Energy bounds for the spin-½ transverse-field Ising chain with Fibonacci bonds

An infinite chain has spins Sₙ of length ½ (ħ = 1). A bond of type A adds −SˣₙSˣₙ₊₁ to H, and one of type B adds −0.5 SˣₙSˣₙ₊₁. Each site adds −0.75 Sᶻₙ. The letters are those of the infinite word that A → AB, B → A generates. Bound the ground-state energy per site, e.

Bounds are rounded outwards (lower ones down, upper ones up). Gaps come from the printed bounds.

The word begins ABAABABAABAABABAABABAABA. The letter counts transform by [[1, 1], [1, 0]], with leading eigenvalue (1 + √5)/2, so A and B have frequencies (−1 + √5)/2 and (3 − √5)/2. Counting longer words in the substituted ones gives theirs likewise. Share each term equally among the windows of three spins that hold it. H is the sum of the windows' operators, so e is at least the mean of their lowest levels.

bonds | frequency | operator | lowest level
AA | −2 + √5 | −0.5 Sˣ₁Sˣ₂ − 0.5 Sˣ₂Sˣ₃ − 0.25 Sᶻ₁ − 0.25 Sᶻ₂ − 0.25 Sᶻ₃ | −0.4367
AB | (3 − √5)/2 | −0.5 Sˣ₁Sˣ₂ − 0.25 Sˣ₂Sˣ₃ − 0.25 Sᶻ₁ − 0.25 Sᶻ₂ − 0.25 Sᶻ₃ | −0.4130
BA | (3 − √5)/2 | −0.25 Sˣ₁Sˣ₂ − 0.5 Sˣ₂Sˣ₃ − 0.25 Sᶻ₁ − 0.25 Sᶻ₂ − 0.25 Sᶻ₃ | −0.4130

So e ≥ −0.4186.

On four spins equal shares give −0.4144. Shares may depend on the word, if they still add up along the chain. These optimized and rounded ones do better:

bonds | frequency | operator | lowest level
AAB | −2 + √5 | −0.28 Sˣ₁Sˣ₂ − 0.64 Sˣ₂Sˣ₃ − 0.2 Sˣ₃Sˣ₄ − 0.08 Sᶻ₁ − 0.38 Sᶻ₂ − 0.56 Sᶻ₃ − 0.01 Sᶻ₄ | −0.5588
ABA | (3 − √5)/2 | −0.08 Sˣ₁Sˣ₂ − 0.1 Sˣ₂Sˣ₃ − 0.08 Sˣ₃Sˣ₄ − 0.1 Sᶻ₂ − 0.1 Sᶻ₃ − 0.01 Sᶻ₄ | −0.1169
BAA | −2 + √5 | −0.2 Sˣ₁Sˣ₂ − 0.64 Sˣ₂Sˣ₃ − 0.28 Sˣ₃Sˣ₄ − 0.02 Sᶻ₁ − 0.56 Sᶻ₂ − 0.36 Sᶻ₃ − 0.07 Sᶻ₄ | −0.5502
BAB | (7 − 3√5)/2 | −0.2 Sˣ₁Sˣ₂ − 0.84 Sˣ₂Sˣ₃ − 0.2 Sˣ₃Sˣ₄ − 0.02 Sᶻ₁ − 0.64 Sᶻ₂ − 0.62 Sᶻ₃ − 0.01 Sᶻ₄ | −0.6887

So e ≥ −0.4070.

From above, cut the chain into blocks in symmetrized ground states, so that cut bonds average to zero. For example, open blocks have ground energies −0.791 for A, −0.760 for B, −1.594 for AAB, −1.593 for ABA and −1.562 for BAB. Optimized cuts give e ≤ −0.391 for blocks of up to 2 spins, −0.4005 for 4, −0.4027 for 6, −0.4034 for 8, −0.4036 for 10, −0.4038 for 12 and −0.4040 for 14. With up to six, the main blocks are ABAA (36.5% of the spins), AABA (36.4%) and AABAA (27.0%), which as rounded add up to 99.9%. After 15 substitutions A and B become blocks of 1597 and 987 spins that tile the chain with the frequencies of A and B. On them, matrix-product states of bond dimension 16 have energies of at most −646.75 and −399.67, so the mean energy over the mean length gives e ≤ −0.40496.

In the optimized lower bounds below, each window may pass to the next any operator on their common spins, which can beat the shares printed above. A gap is the distance to −0.40496, as a fraction of |e| ≈ 0.40496.

spins | words | equal shares | gap | optimized | gap | time
3 | 3 | −0.4186 | 3.4% | −0.4106 | 1.4% | 0.09 s
4 | 4 | −0.4144 | 2.3% | −0.4066 | 0.40% | 0.2 s
5 | 5 | −0.4122 | 1.8% | −0.40559 | 0.16% | 0.3 s
6 | 6 | −0.4108 | 1.4% | −0.40519 | 0.057% | 1 s

Hence −0.40519 ≤ e ≤ −0.40496. The lower bound comes from the optimized windows of six spins in this table, by a separate certificate that is not printed.